The three lowest ¹D levels of H⁻, with the repulsion screened at κ = 0.03

Two electrons move in continuous space around a fixed nucleus of charge 1. In atomic units,
H = p₁²/2 + p₂²/2 − 1/r₁ − 1/r₂ + exp(−0.03r₁₂)/r₁₂.
The ¹D sector has L = 2, even parity and symmetry in the positions of 1 and 2. Its continuum starts at E∞ = −0.5, the 1s energy of H. Enclose its lowest levels E₁ ≤ E₂ ≤ E₃, relative to the binding energies Bₖ = E∞ − Eₖ, taking the bound on E₄ from a homotopy.

Bounds and the final ranges are rounded outwards (lower ends down, upper ends up), but Ritz values along the path to the nearest. Gaps, shortfalls and margins come from the printed numbers, unless stated otherwise.

The start. Dropping exp(−0.03r₁₂)/r₁₂ leaves the hydrogenic H(0), whose lowest ¹D levels are at least −0.555556 (1s3d), −0.531250 (1s4d), −0.520000 (1s5d), −0.513889 (1s6d), −0.510205 (1s7d), −0.507813 (1s8d), −0.506173 (1s9d), −0.505000 (1s10d), −0.504133 (1s11d), −0.503473 (1s12d) and −0.502959 (1s13d).

The homotopy. H(t) = H(0) + t × exp(−0.03r₁₂)/r₁₂ increases with t, so a lower bound on a level holds for all later t. Each step picks a t at which level j is still under the known bound ρ on level j + 1, and bounds level j by Temple's inequality, Eⱼ ≥ ⟨H⟩ − σ²/(ρ − ⟨H⟩), for a function of 179 terms with variance σ². It starts from H(0)'s level 7, and rounds each bound down:
t | known | ⟨H(t)⟩ | σ² | new
0.395 | E₇ ≥ −0.506173 | −0.5062410 | 5.26e-9 | E₆ ≥ −0.506319
0.76 | E₆ ≥ −0.506319 | −0.5063364 | 3.21e-10 | E₅ ≥ −0.506355
1 | E₅ ≥ −0.506355 | −0.5069203 | 4.93e-11 | E₄ ≥ −0.506921
So the index falls from 7 to 4, and that level's Ritz value at t = 1 is −0.506920.

The lowest Ritz values along the path, in the homotopy's space of 179 terms:
t | E₁ | E₂ | E₃ | E₄ | E₅
0 | −0.555556 | −0.531250 | −0.520000 | −0.513889 | −0.510204
0.25 | −0.537415 | −0.522766 | −0.515530 | −0.511316 | −0.508611
0.5 | −0.525266 | −0.516991 | −0.512356 | −0.509390 | −0.507355
0.75 | −0.518079 | −0.513273 | −0.510141 | −0.507955 | −0.506371
1 | −0.514213 | −0.510971 | −0.508640 | −0.506920 | −0.505630

Temple and Lehmann. Take the bound on E₄ as ρ = −0.506921. No level lies between E₃ and ρ, so (H − E₃)(H + 0.506921) ≥ 0. Any ψ with ⟨H⟩ < −0.506921 and variance σ² then gives E₃ ≥ ⟨H⟩ − σ²/(−0.506921 − ⟨H⟩). Temple's bound uses the third Rayleigh–Ritz function, and Lehmann's the function that maximizes the right-hand side, among
ψ = [w₂²P(Ω) + w₁w₂P(Ω − 2) + w₁²P(Ω − 4)] exp(−r₁ − 0.1r₂) + [w₂²P(Ω − 2) + w₁w₂P(Ω − 3)] exp(−r₁ − r₂) + (1 ↔ 2),
where wⱼ = xⱼ + iyⱼ, and each P(n) is any polynomial of degree n in r₁, r₂, r₁₂ (absent for n < 0). The table gives the Ritz upper bound, that function's variance, the two lower bounds, and the gap from Lehmann to Ritz.
Ω | terms | Ritz | σ² | Temple | Lehmann | gap/B₃ | seconds
1 | 4 | −0.0118 | 0.0838 | – | – | – | 0.03
2 | 12 | −0.5040 | 1.49e-4 | – | – | – | 0.1
3 | 29 | −0.50853 | 8.22e-6 | −0.5137 | −0.5098 | 0.15 | 0.2
4 | 59 | −0.508558 | 4.78e-6 | −0.5115 | −0.508657 | 0.011 | 0.5
5 | 107 | −0.508635 | 4.57e-8 | −0.508662 | −0.508647 | 0.0014 | 1
6 | 177 | −0.5086392 | 3.29e-7 | −0.50884 | −0.5086409 | 2.0e-4 | 2
Up to Ω = 2 the Ritz value exceeds −0.506921, so no lower bound is given. Interval arithmetic certifies −0.5086409 ≤ E₃ ≤ −0.5086392, and the upper bound gives the scale B₃ ≈ 0.008639.

A certificate of 12 terms:
ψ = (1 − 0.351r₂ − 0.0147r₁₂ + 0.0154r₂² + 0.00223r₁r₂ − 0.00223r₁r₁₂ + 0.000346r₁₂² − 0.000162r₂³ − 0.0000256r₁r₂² + 0.0000256r₁r₁₂² − 0.00000248r₁₂³) w₂² exp(−r₁ − 0.1r₂) + (−2.74r₂) w₂² exp(−r₁ − r₂) + (1 ↔ 2)
has ⟨H⟩ ≈ −0.50861 and σ² ≈ 2.00e-6. Subtracting 2.00e-6/0.001689 gives E₃ ≥ −0.5098, which is 0.13 B₃ short of the upper bound. Refitting without each term in turn, with unrounded coefficients, multiplies the shortfall by 1.3, 1.8, 1.2, 2.0, 1.1, 1.1, 1.2, 2.1, 1.1, 1.1, 1.1, 1.1.

Where the slack in E₃ is. By quadrature, each range of the larger distance holds these shares of the Ritz function's probability and variance:
max(r₁, r₂) | probability at Ω = 5 | σ² at Ω = 3 | σ² at Ω = 5
below 0.5 | < 0.1% | 0.2% | < 0.1%
0.5 to 6 | < 0.1% | 63.5% | 18.6%
6 to 80 | 38.9% | 34.9% | 50.8%
80 to 200 | 61.1% | 1.4% | 30.2%
above 200 | < 0.1% | < 0.1% | 0.4%

Level 2. The lower bound on E₃, rounded down, now serves as ρ = −0.50865, with
ψ = [w₂²P(Ω) + w₁w₂P(Ω − 2) + w₁²P(Ω − 4)] exp(−r₁ − 0.13r₂) + [w₂²P(Ω − 2) + w₁w₂P(Ω − 3)] exp(−r₁ − r₂) + (1 ↔ 2).
Ω | terms | Ritz | σ² | Temple | Lehmann | gap/B₂ | seconds
1 | 4 | −0.504 | 1.82e-4 | – | – | – | 0.03
2 | 12 | −0.5103 | 2.36e-5 | −0.525 | −0.5142 | 0.36 | 0.09
3 | 29 | −0.5109646 | 1.031e-6 | −0.51142 | −0.511040 | 0.0069 | 0.2
4 | 59 | −0.5109673 | 4.43e-7 | −0.51116 | −0.5109751 | 7.1e-4 | 0.4
5 | 107 | −0.51097110 | 3.98e-9 | −0.5109729 | −0.51097209 | 9.0e-5 | 1
6 | 177 | −0.51097113 | 4.72e-9 | −0.5109732 | −0.51097137 | 2.2e-5 | 3
Up to Ω = 1 the Ritz value exceeds −0.50865, so no lower bound is given. So −0.51097137 ≤ E₂ ≤ −0.51097113, and the upper bound gives the scale B₂ ≈ 0.01097.

A certificate of 11 terms:
ψ = (1 − 0.1r₂ + 0.0121r₁₂ + 0.0152r₂² − 0.00623r₁r₂ + 0.00622r₁r₁₂ − 0.000154r₁₂² − 0.000338r₂³ + 0.000079r₁r₂² − 0.0000788r₁r₁₂²) w₂² exp(−r₁ − 0.13r₂) + (−1.28r₂) w₂² exp(−r₁ − r₂) + (1 ↔ 2)
has ⟨H⟩ ≈ −0.510954 and σ² ≈ 2.81e-7. Subtracting 2.81e-7/0.002304 gives E₂ ≥ −0.51108, which is 0.0099 B₂ short of the upper bound. Refitted without each term in turn, the shortfall grows by factors of 2.7, 1.5, 2.0, 8.0, 2.1, 2.1, 1.5, 30, 1.6, 1.6, 1.3.

Uncertified moments of three trial functions for E₂, where a cusp is the mean logarithmic slope of ψ at contact:
function | Ritz, Ω = 2 | Lehmann, Ω = 2 (mostly level 1) | Ritz, Ω = 6
⟨r₁⟩ = ⟨r₂⟩ | 22.28 | 24.94 | 28.93
⟨r₁₂⟩ | 43.10 | 48.40 | 56.38
⟨1/r₁₂⟩ | 0.03057 | 0.02209 | 0.02226
cusp in r₁ (Kato's value: −1) | −1.000 | −1.000 | −1.000

Level 1. The lower bound on E₂, rounded down, now serves as ρ = −0.51098, with
ψ = [w₂²P(Ω) + w₁w₂P(Ω − 2) + w₁²P(Ω − 4)] exp(−r₁ − 0.17r₂) + [w₂²P(Ω − 2) + w₁w₂P(Ω − 3)] exp(−r₁ − r₂) + (1 ↔ 2).
Ω | terms | Ritz | σ² | Temple | Lehmann | gap/B₁ | seconds
0 | 1 | −0.508 | 1.66e-4 | – | – | – | 0.02
1 | 4 | −0.5132 | 2.64e-5 | −0.526 | −0.5193 | 0.43 | 0.03
2 | 12 | −0.51410 | 6.06e-6 | −0.5161 | −0.51439 | 0.020 | 0.08
3 | 29 | −0.514209 | 4.17e-7 | −0.51434 | −0.514221 | 8.4e-4 | 0.2
4 | 59 | −0.514212927 | 2.74e-9 | −0.51421378 | −0.51421351 | 4.1e-5 | 0.5
5 | 107 | −0.5142129297 | 4.55e-10 | −0.51421308 | −0.514212989 | 4.2e-6 | 1
6 | 177 | −0.5142129302 | 3.75e-11 | −0.514212942 | −0.5142129357 | 3.9e-7 | 3
Up to Ω = 0 the Ritz value exceeds −0.51098, so no lower bound is given. At Ω = 2, by the unrounded values, Lehmann gives up about 1.1e-4 in ⟨H⟩ to cut σ² from 6.06e-6 to 1.19e-6. So −0.5142129357 ≤ E₁ ≤ −0.5142129302, and the upper bound gives the scale B₁ ≈ 0.01421.

A certificate of 10 terms:
ψ = (r₂ + 0.18r₁₂ − 0.03r₂² − 0.047r₁r₂ + 0.047r₁r₁₂ − 0.0036r₁₂² + 0.0037r₂³ + 0.000006r₁r₂r₁₂ + 0.000045r₁₂³) w₂² exp(−r₁ − 0.17r₂) + (3r₁₂) w₂² exp(−r₁ − r₂) + (1 ↔ 2)
has ⟨H⟩ ≈ −0.5141979 and σ² ≈ 1.02e-7. Subtracting 1.02e-7/0.0032179 gives E₁ ≥ −0.514230, which is 0.0012 B₁ short of the upper bound. Refitted without each term in turn, the shortfall grows by factors of 13, 2.1, 1.9, 8.2, 8.0, 1.2, 28, 1.0, 1.2, 1.3.

What mattered for E₁. With the space at Ω = 5 restricted in one way at a time, the unrounded bounds lie this far from the unrounded Ritz value at Ω = 6, in units of B₁:
restriction | terms | Ritz above | Lehmann below
full space | 107 | 3.4e-8 | 4.1e-6
without exp(−r₁ − r₂) | 80 | 3.0e-7 | 6.4e-5
no r₁₂ in P | 48 | 1.2e-4 | 0.0041
even powers of r₁₂ in P | 68 | 1.7e-6 | 4.1e-4
P linear in r₁₂ | 78 | 2.4e-7 | 5.2e-5
P quadratic in r₁₂ | 95 | 3.5e-8 | 4.4e-6
only the factor w₂² | 76 | 5.4e-7 | 8.6e-5

What the starting level buys:
start at t = 0 | steps in t | E₄ ≥ | margin over E₃'s upper bound, in B₃
E₄ ≥ −0.513889 | none | −0.513889 | too low
E₅ ≥ −0.510205 | 0.37 | −0.510417 | too low
E₆ ≥ −0.507813 | 0.385, 0.74 | −0.508032 | 0.070
E₇ ≥ −0.506173 | 0.395, 0.76, 1 | −0.506921 | 0.20
E₈ ≥ −0.505 | 0.4, 0.77, 1, 1 | −0.506921 | 0.20
E₉ ≥ −0.504133 | 0.405, 0.775, 1, 1, 1 | −0.506921 | 0.20
E₁₀ ≥ −0.503473 | 0.405, 0.775, 1, 1, 1, 1 | −0.506921 | 0.20
E₁₁ ≥ −0.502959 | 0.405, 0.775, 1, 1, 1, 1, 1 | −0.506921 | 0.20

What follows. One unit of energy is about 27.211 eV, and the approximate values come from the lower ends. The last 2 columns show how far each lower bound falls short of the best upper one, divided by that level's scale.
k | Bₖ | ≈ Bₖ in eV | H(0) | Lehmann
1 | 0.0142129302 to 0.0142129357 | 0.387 | 2.9 | 3.9e-7
2 | 0.01097113 to 0.01097137 | 0.299 | 1.8 | 2.2e-5
3 | 0.0086392 to 0.0086409 | 0.235 | 1.3 | 2.0e-4
The fourth ¹D level is bound by at most 0.0070.